Charge transfer with four strictly correlated electrons on 8 sites of a face-centred cubic lattice

A finite lattice model has four electrons, at most two per site. With coordinates in units of 1/√2, the sites are A (0,0,0), B (2,0,0), C (1,1,0), D (3,1,0), E (1,0,1), F (0,1,1), G (1,2,1), H (1,1,2). The softened Coulomb pair energy 180/(r + 2) is rounded to w = 60, 53, 48, 45, 42 at squared distances r² = 1, 2, 3, 4, 5. A pair on one site has w = 90. For 0 ≤ x ≤ 0.8 the mean occupations are ρ = A 0.6, B x, C 0.1 + x, D 0.6, E 0.8 − x, F 0.5, G 0.6, H 0.8 − x. A plan is a mixture of configurations (lists of occupied sites) with these means, and V(x) is the least mean repulsion of any plan.

The pair energies are
   A  B  C  D  E  F  G  H
A 90 53 60 42 60 60 48 48
B    90 60 60 60 48 48 48
C       90 53 60 60 60 53
D          90 48 42 48 45
E             90 60 53 60
F                90 60 60
G                   90 60
H                      90

Lower bounds. For a potential u on the sites, let c be the least of repulsion minus summed u over the 266 configurations. Averaging over a plan gives V(x) ≥ c + Σ u_i ρ_i(x), a line of slope u_B + u_C − u_E − u_H. Each u below is optimal at the stated x, and a configuration that attains c is in brackets.
1. At x = 0, u = (22, 16, 38, 0, 40, 34, 26, 30) has c = 305 − 94 = 211 (ABGH) and Σuρ = 105.6 − 16x, so V ≥ 316.6 − 16x.
2. At x = 0.8, u = (11, 18, 30, 0, 18, 18, 13, 3) has c = 329 − 72 = 257 (ABCG) and Σuρ = 43.2 + 27x, so V ≥ 300.2 + 27x.
3. Lines 1 and 2 cross at x ≈ 0.38, where u = (20, 16, 40, 0, 31, 32, 28, 21) has c = 305 − 85 = 220 (ABGH) and Σuρ = 90.4 + 4x, so V ≥ 310.4 + 4x.
4. Lines 1 and 3 cross at x = 0.31, where u = (24, 16, 40, 0, 35, 36, 28, 25) has c = 305 − 93 = 212 (ABGH) and Σuρ = 101.2 − 4x, so V ≥ 313.2 − 4x.
5. Lines 2 and 3 cross at x ≈ 0.44, where u = (11, 17, 30, 0, 21, 22, 17, 10) has c = 317 − 67 = 250 (ABFG) and Σuρ = 55.6 + 16x, so V ≥ 305.6 + 16x.
6. Lines 1 and 4 cross at x ≈ 0.28, where u = (24, 16, 40, 0, 40, 36, 28, 30) has c = 305 − 98 = 207 (ABGH) and Σuρ = 109.2 − 14x, so V ≥ 316.2 − 14x.
7. Lines 2 and 5 cross at x ≈ 0.49, where u = (11, 21, 30, 0, 21, 18, 13, 6) has c = 329 − 75 = 254 (ABCG) and Σuρ = 48 + 24x, so V ≥ 302 + 24x.

Upper bounds. At both ends, and wherever the highest line changes, a plan attains it:
x = 0: 0.4 AEGH + 0.2 ADFH + 0.2 DEFG + 0.1 CDEH + 0.1 DEFH costs 0.4·329 + 0.2·297 + 0.2·311 + 0.1·319 + 0.1·315 = 316.6.
Lines 1 and 6, x = 0.4/2 = 0.2: 0.2 ABGH + 0.2 AEGH + 0.2 CDEF + 0.1 ADEG + 0.1 ADFH + 0.1 CDFH + 0.1 DEFG costs 0.2·305 + 0.2·329 + 0.2·323 + 0.1·299 + 0.1·297 + 0.1·313 + 0.1·311 = 313.4.
Lines 6 and 4, x = 3/10 = 0.3: 0.3 ABGH + 0.3 CDEF + 0.1 ACGH + 0.1 ADEG + 0.1 ADFH + 0.1 DEFG costs 0.3·305 + 0.3·323 + 0.1·329 + 0.1·299 + 0.1·297 + 0.1·311 = 312.
Lines 4 and 3, x = 2.8/8 = 0.35: 0.35 ABGH + 0.35 CDEF + 0.1 ADEG + 0.1 ADFG + 0.05 ACGH + 0.05 CDFH costs 0.35·305 + 0.35·323 + 0.1·299 + 0.1·300 + 0.05·329 + 0.05·313 = 311.8.
Lines 3 and 5, x = 4.8/12 = 0.4: 0.3 ABGH + 0.3 CDEF + 0.1 ACDH + 0.1 ADEG + 0.1 ADFG + 0.1 BCFG costs 0.3·305 + 0.3·323 + 0.1·301 + 0.1·299 + 0.1·300 + 0.1·336 = 312.
Lines 5 and 7, x = 3.6/8 = 0.45: 0.2 ACDH + 0.2 CDEF + 0.15 ABGH + 0.15 ADEG + 0.15 BCFG + 0.1 ABFG + 0.05 BDFG costs 0.2·301 + 0.2·323 + 0.15·305 + 0.15·299 + 0.15·336 + 0.1·317 + 0.05·306 = 312.8.
Lines 7 and 2, x = 1.8/3 = 0.6: 0.2 ABDG + 0.2 ACDH + 0.2 BCFG + 0.2 CDEF + 0.1 ABCG + 0.1 ABFG costs 0.2·299 + 0.2·301 + 0.2·336 + 0.2·323 + 0.1·329 + 0.1·317 = 316.4.
x = 0.8: 0.4 BCDF + 0.3 ABCG + 0.2 ACDG + 0.1 ABFG costs 0.4·323 + 0.3·329 + 0.2·311 + 0.1·317 = 321.8.
Mixing neighbouring plans attains it in between, so V is exact throughout. Its greatest sag below its end-to-end chord is 7.2, and relative to that the largest gap was 20% with 2 lines, 7.2% with 3 or 4 and 4.5% with 5 or 6.

At a kink two potentials are optimal, so their difference stops a combination of counts n from fluctuating:
x | slope | in every optimal plan
0.2 | −16 → −14 | n(ACFG) = 2
0.3 | −14 → −4 | n(EH) = 1
0.35 | −4 → 4 | n(BCDG) = 2
0.4 | 4 → 16 | 11n(B) + 10n(D) + n(A) − n(GH) = 10, and also n(BD) = 1
0.45 | 16 → 24 | n(B) − n(FGH) = −1
0.6 | 24 → 27 | n(BEH) = 1
For any bias b between 4 and 16, V(x) − bx is least at x = 0.4.